Spectral gap of a quantum graph with 14 vertices and 22 wires

The wires are AJ, CE, EF, GK, HJ, IK, KL, LM of length 1; AM, BC, CD, FK, GH, GI, GJ, HL, IM of length 2; AB, BH, DE, DN, FG of length 4. The Hamiltonian is −d²/dx², with ψ continuous and outgoing slopes that add up to zero at each vertex, so λ₁ = 0. Bound the gap λ₂. Which wire's length matters most?

Bounds are rounded outwards (lower ones down, upper ones up). Percentages and ratios come from the printed bounds.

Cutting DN disconnects the graph, so rearrangement compares it only with an interval of the same length 46 (Nicaise): λ₂ ≥ π²/2116 ≥ 0.00466.

From above, take ψ linear on each wire, with A = −2, B = 0, C = 2, D = 5, E = 2, F = 0, G = −2, H = −2, I = −2, J = −2, K = −2, L = −2, M = −2, N = 8.

wire | ℓ | ∫ψ′² | ∫ψ | ∫ψ²
AB | 4 | 1 | −4 | 16/3
AJ | 1 | 0 | −2 | 4
AM | 2 | 0 | −4 | 8
BC | 2 | 2 | 2 | 8/3
BH | 4 | 1 | −4 | 16/3
CD | 2 | 9/2 | 7 | 26
CE | 1 | 0 | 2 | 4
DE | 4 | 9/4 | 14 | 52
DN | 4 | 9/4 | 26 | 172
EF | 1 | 4 | 1 | 4/3
FG | 4 | 1 | −4 | 16/3
FK | 2 | 2 | −2 | 8/3
GH | 2 | 0 | −4 | 8
GI | 2 | 0 | −4 | 8
GJ | 2 | 0 | −4 | 8
GK | 1 | 0 | −2 | 4
HJ | 1 | 0 | −2 | 4
HL | 2 | 0 | −4 | 8
IK | 1 | 0 | −2 | 4
IM | 2 | 0 | −4 | 8
KL | 1 | 0 | −2 | 4
LM | 1 | 0 | −2 | 4
all | 46 | 20 | 2 | 1046/3

With its mean removed, λ₂ ≤ 20/(1046/3 − 2²/46) = 345/6013 ≤ 0.05738.

On all such functions, ∫ψ′² − 0.054∫ψ² has the diagonal (1.624, 0.82, 1.91, 0.82, 2.142, 1.624, 2.552, 2.088, 1.91, 2.428, 3.41, 2.428, 1.91, 0.178) and the off-diagonals −1.009 for ℓ = 1, −0.518 for ℓ = 2 and −0.286 for ℓ = 4. Of its pivots 1.62, 0.770, 1.56, 0.648, 0.895, 0.487, 2.38, 1.65, 1.79, 0.442, −1.87, 4.66, 2.66, 0.0064, one is negative, so these functions' gap exceeds 0.054. The rest of a general ψ vanishes at the vertices, adds its energy without a cross term, and costs at least π²/16. By Cauchy–Schwarz, 1/λ₂ ≤ 1/0.054 + 16/π², so λ₂ ≥ 0.04965. Dividing the wires into equal elements, the same two arguments give:

length | nodes | lower | upper | width/upper | time
1 | 38 | 0.05232 | 0.05261 | 0.55% | 2 ms
1/2 | 84 | 0.052363 | 0.052434 | 0.14% | 4 ms
1/4 | 176 | 0.052372 | 0.052391 | 0.036% | 20 ms
1/8 | 360 | 0.0523752 | 0.0523797 | 0.0086% | 90 ms

On a wire of length ℓ, a solution of energy k² is fixed by its end values, which allows an exact count. The number of levels below k² is Σ⌊kℓ/π⌋ plus the number of negative Gaussian pivots of the vertex matrix with diagonal Σ cot kℓ and off-diagonals −1/sin kℓ.

Here every kℓ is below π, so only the pivots count.

k | pivots, A to N | count
0.22885 | 7.09, 3.34, 6.82, 2.82, 3.87, 2.07, 10.4, 7.14, 7.81, 1.76, −10.7, 18.8, 11.2, 0.00010 | 1
0.22886 | 7.09, 3.34, 6.82, 2.82, 3.87, 2.07, 10.4, 7.13, 7.81, 1.76, −10.7, 18.8, 11.2, −2.2×10⁻⁵ | 2

The count alone gives 0.0523723 ≤ λ₂ ≤ 0.0523769, and its lower bound is 11 times the first one. The elements' best lower bound is sharper, so in all 0.0523752 ≤ λ₂ ≤ 0.0523769.

Shortening a wire cannot lower λ₂. Here each in turn loses a length of 1/2.

wire | trial ψ at its vertices | new λ₂ ≥ | new λ₂ ≤ | change of midpoint
CD | 2, 5 | 0.055831 | 0.055832 | +6.6%
DE | 5, 2 | 0.054199 | 0.054200 | +3.5%
DN | 5, 8 | 0.056720 | 0.056721 | +8.3%
AB | −2, 0 | 0.052853 | 0.052854 | +0.91%
BC | 0, 2 | 0.054332 | 0.054333 | +3.7%
BH | 0, −2 | 0.052857 | 0.052858 | +0.92%
EF | 2, 0 | 0.056207 | 0.056209 | +7.3%
FG | 0, −2 | 0.052894 | 0.052896 | +0.99%
FK | 0, −2 | 0.053907 | 0.053908 | +2.9%
AJ | −2, −2 | 0.052701 | 0.052702 | +0.62%
AM | −2, −2 | 0.052736 | 0.052737 | +0.69%
CE | 2, 2 | 0.052942 | 0.052943 | +1.1%
GH | −2, −2 | 0.052684 | 0.052685 | +0.59%
GI | −2, −2 | 0.052692 | 0.052693 | +0.60%
GJ | −2, −2 | 0.052701 | 0.052702 | +0.62%
GK | −2, −2 | 0.052683 | 0.052684 | +0.59%
HJ | −2, −2 | 0.052701 | 0.052702 | +0.62%
HL | −2, −2 | 0.052705 | 0.052706 | +0.63%
IK | −2, −2 | 0.052785 | 0.052786 | +0.78%
IM | −2, −2 | 0.052737 | 0.052738 | +0.69%
KL | −2, −2 | 0.052812 | 0.052813 | +0.83%
LM | −2, −2 | 0.052743 | 0.052745 | +0.70%

Among these, the largest rise is 8.3%, for DN.